The order of the levels of a Martin-type power law for charmonium

In the continuum in three dimensions, H = −0.625∇² + V(r), in GeV and GeV⁻¹, for two quarks of mass 1.6, with V(r) = 7r^(1/10) − 8. A level's label starts with its number of radial nodes plus one. In what order do the lowest levels come, and how short a proof does each step have?

Bounds are rounded outwards (lower ones down, upper ones up), and each staircase's heights away from the curve that it bounds, sometimes with an extra margin. Gaps between levels come from the printed numbers.

At a fixed energy ε, w = √r times the radial function obeys w″ = Qw in the variable ln r, with Q = (ℓ + ½)² + 1.6r²(V − ε). By Sturm's theorem its zeros count the sector's levels below ε, and raising Q can only remove zeros. So a staircase above Q can prove that one level is below ε, and a staircase below Q that the next is above. The table lists consecutive levels from a validated integration, with the running number of states, not counting spin. It then gives the uncertified kinetic energy, the gap to the next level, between the middles of their intervals and relative to the lower one's kinetic energy, a separating ε, and the fewest steps found for the two staircases, with at most 60 each and round radii.

level | E between | states | ⟨T⟩ | gap | ε | steps
1s | −0.2900 and −0.2899 | 1 | 0.367 | 121% | 0 | 5 + 3
1p | 0.1559 and 0.1560 | 4 | 0.388 | 44% | 0.24 | 10 + 13
2s | 0.3272 and 0.3273 | 5 | 0.397 | 30% | 0.41 | 17 + 10
1d | 0.4481 and 0.4482 | 10 | 0.402 | 30% | 0.51 | 10 + 14
2p | 0.5671 and 0.5672 | 13 | 0.408 | 25% | 0.64 | 14 + 10
1f | 0.6678 and 0.6679 | 20 | 0.413 | 4.6% | – | none found
3s | 0.6867 and 0.6868 | 21 | 0.414 | 18% | 0.74 | 29 + 37
2d | 0.7596 and 0.7597 | 26 | 0.417 | 20% | 0.82 | 14 + 9
1g | 0.8447 and 0.8448 | 35 | 0.421 | – | – | –

Two of these pairs of staircases are written out below. On a step of height ±k², let a be k times its length in ln r. Then y = w′/w becomes k(y + k tanh a)/(k + y tanh a) for +k², and k(y − k tan a)/(k + y tan a) for −k². A finite first step starts w at y = k, and the last step adds a zero if it's entered with y < −k. A wall is an infinitely high step, which starts w at zero or ends the count. Each row gives the radius where a step ends, its height (proved in interval arithmetic), a, the new y and the zeros so far. The proof itself uses unrounded a and y.

For 1d < 0.51, Q = 6.25 − 13.616r² + 11.2r^(21/10), and a staircase above Q must give at least one zero:
r | height | a | y | zeros
1.5 | 6.26 | – | 2.502 | 0
2.1 | 1.86 | 0.4589 | 1.727 | 0
2.55 | −0.6 | 0.1504 | 1.203 | 0
3 | −2.31 | 0.2470 | 0.6836 | 0
3.5 | −3.78 | 0.2997 | 0.07469 | 0
5.1 | −5.03 | 0.8444 | −2.361 | 0
5.9 | −2.12 | 0.2122 | −4.110 | 0
7 | 5.76 | 0.4103 | −9.504 | 0
9.7 | 47.76 | 2.254 | 7.946 | 1
∞ | wall | – | – | 1

For 2p > 0.51, Q = 2.25 − 13.616r² + 11.2r^(21/10), and a staircase below Q must give at most one zero:
r | height | a | y | zeros
0.63 | 1.09 | – | 1.044 | 0
0.92 | 0.12 | 0.1312 | 0.7819 | 0
1.15 | −0.74 | 0.1920 | 0.5224 | 0
1.35 | −1.54 | 0.1990 | 0.2509 | 0
1.6 | −2.56 | 0.2718 | −0.1869 | 0
1.85 | −3.59 | 0.2751 | −0.7424 | 0
2.15 | −4.8 | 0.3293 | −1.686 | 0
2.6 | −6.5 | 0.4845 | −4.645 | 0
5.5 | −9.91 | 2.359 | −0.6127 | 1
6.1 | −7.87 | 0.2905 | −1.553 | 1
6.8 | −5.05 | 0.2441 | −2.552 | 1
7.6 | −0.04 | 0.02225 | −3.569 | 1
8.8 | 8.15 | 0.4185 | −4.828 | 1
∞ | 25.85 | – | k ≈ 5.084 | 1

For 2p < 0.64, Q = 2.25 − 13.824r² + 11.2r^(21/10), and a staircase above Q must give at least two zeros:
r | height | a | y | zeros
0.78 | 2.3 | – | 1.517 | 0
1.15 | 0.5 | 0.2745 | 1.084 | 0
1.5 | −1 | 0.2657 | 0.6266 | 0
1.75 | −2.6 | 0.2486 | 0.1979 | 0
2.1 | −3.8 | 0.3554 | −0.5066 | 0
2.5 | −5.5 | 0.4089 | −1.680 | 0
4.1 | −7.4 | 1.346 | 7.989 | 1
5.9 | −13.3 | 1.327 | −0.6817 | 1
6.5 | −11.2 | 0.3241 | −1.939 | 1
7.2 | −7 | 0.2706 | −3.355 | 1
8 | 0.1 | 0.03332 | −5.171 | 1
9.1 | 14.2 | 0.4855 | −9.101 | 1
11.5 | 65 | 1.887 | 17.91 | 2
∞ | wall | – | – | 2

For 1f > 0.64, Q = 12.25 − 13.824r² + 11.2r^(21/10), and a staircase below Q must give no zeros:
r | height | a | y | zeros
2.2 | 3.99 | – | 1.997 | 0
2.75 | 1.42 | 0.2659 | 1.607 | 0
3.2 | −0.48 | 0.1050 | 1.233 | 0
3.6 | −1.93 | 0.1636 | 0.8752 | 0
4.1 | −3.33 | 0.2373 | 0.3887 | 0
6.2 | −4.46 | 0.8734 | −1.748 | 0
7 | −2.45 | 0.1900 | −2.609 | 0
7.9 | 1.56 | 0.1511 | −3.526 | 0
9.2 | 8.97 | 0.4563 | −4.519 | 0
∞ | 25.69 | – | k ≈ 5.069 | 0